Sums of squares for a spin-½ chain with XYY, YYX, XZ and ZX terms

Each site n ∈ ℤ has a spin ½, with Pauli matrices Xₙ, Yₙ, Zₙ, and

H = Σₙ [XₙYₙ₊₁Yₙ₊₂ + YₙYₙ₊₁Xₙ₊₂ − 0.5 (XₙZₙ₊₁ + ZₙXₙ₊₁)].

Bound the ground-state energy per site, e, by writing H as a constant plus squares.

Bounds are rounded outwards (lower ones down, upper ones up). Gaps come from the printed numbers.

Term by term, e ≥ −3. Anticommuting terms do better, with a term shared among its translates where that helps: (0.5X₁Y₂Y₃ − 0.5X₁Z₂ + 0.5X₂Y₃Y₄)² = 0.75 and (0.5Y₁Y₂X₃ + 0.5Y₂Y₃X₄ − 0.5Z₃X₄)² = 0.75, so e ≥ −√0.75 − √0.75 ≥ −1.733.

A square A†A has a nonnegative mean, and a Pauli string's lies in [−1, 1]. Write ≃ for equality once summed over translates.
A = 7Y₁ + 11Y₂X₃ + 7iZ₃X₄ + 6iY₂Y₃X₄ has A†A = 255 − 132Z₃X₄ + 154Y₁Y₂X₃ + 154Y₂Y₃X₄ ≃ 255 − 132Z₁X₂ + 308Y₁Y₂X₃.
B = Y₁ + 4iX₁X₂ + 6Y₂X₃ + 3iY₂Y₃X₄ has B†B = 62 + 8Z₁X₂ − 36Z₃X₄ + 48X₁Z₂X₃ + 12Y₁Y₂X₃ ≃ 62 − 28Z₁X₂ + 48X₁Z₂X₃ + 12Y₁Y₂X₃.
C = 7 − 2X₂Z₃ − 2X₃Z₄ + 2X₁Y₂Y₃ + 2X₂Y₃Y₄ + 4X₃Y₄Y₅ has C†C = 81 − 28X₂Z₃ − 28X₃Z₄ + 28X₁Y₂Y₃ − 8X₁Z₂X₃ + 28X₂Y₃Y₄ − 8X₂Z₃X₄ + 56X₃Y₄Y₅ ≃ 81 − 56X₁Z₂ + 112X₁Y₂Y₃ − 16X₁Z₂X₃.
The summand of H is then ≃ 0.00313 A†A + 0.003 B†B + 0.0089 C†C − 1.70505 − 0.0016 X₁Z₂ − 0.00284 Z₁X₂ + 0.0032 X₁Y₂Y₃ − 0.0016 X₁Z₂X₃ − 0.00004 Y₁Y₂X₃, so e ≥ −1.71433, after subtracting the sizes of the leftover strings.

Matrix-product states of bond dimension χ give e ≤ −1.447 (χ = 2), −1.476 (χ = 4) and −1.479 (χ = 8 to 32). From its unrounded means, the best has ⟨A†A⟩ = 39, ⟨B†B⟩ = 8.1 and ⟨C†C⟩ = 9.3. With their weights these contribute 0.122 + 0.024 + 0.083 = 0.229 to its excess of about 0.235 over −1.71433, and the leftover strings the rest. The best product state found has −0.843, which puts the correlation energy at about 0.636. Gaps to −1.479 below are fractions of that.

A semidefinite program finds the best squares built from all strings, of limited length, in a window of sites, with leftover terms of H bounded by their size:

most factors | most sites spanned | window | strings | e ≥ | gap | time
1 | 1 | 4 | 13 | −3 | 239% | 0.02 s
1 | 1 | 12 | 37 | −3 | 239% | 0.03 s
2 | 2 | 4 | 40 | −1.724 | 39% | 0.03 s
2 | 2 | 10 | 112 | −1.691 | 33% | 0.5 s
2 | 3 | 6 | 100 | −1.558 | 12% | 0.3 s
3 | 3 | 4 | 112 | −1.623 | 23% | 0.3 s
3 | 3 | 6 | 208 | −1.523 | 6.9% | 2 s
2 | 3 | 10 | 184 | −1.540 | 9.6% | 2 s

So −1.523 ≤ e ≤ −1.479. The lower bound comes from the row (3, 3, 6), by a separate certificate that is not printed. The row (2, 3, 6) falls from −1.558 to −1.619 when the squares may not use Yₙ anywhere, −1.586 without YₙXₙ₊₁, −1.586 without XₙYₙ₊₁, −1.575 without Xₙ, −1.573 without XₙZₙ₊₁, −1.573 without ZₙXₙ₊₁, −1.566 without ZₙYₙ₊₁ and −1.566 without YₙZₙ₊₁. Other strings, which it uses no more than these, were not tested.

uncertified mean | best row's optimum | trial state
XₙYₙ₊₁Yₙ₊₂ | −0.512 | −0.474
YₙYₙ₊₁Xₙ₊₂ | −0.512 | −0.474
XₙZₙ₊₁ | 0.498 | 0.530
ZₙXₙ₊₁ | 0.498 | 0.530
XₙZₙ₊₁Xₙ₊₂ | −0.629 | −0.695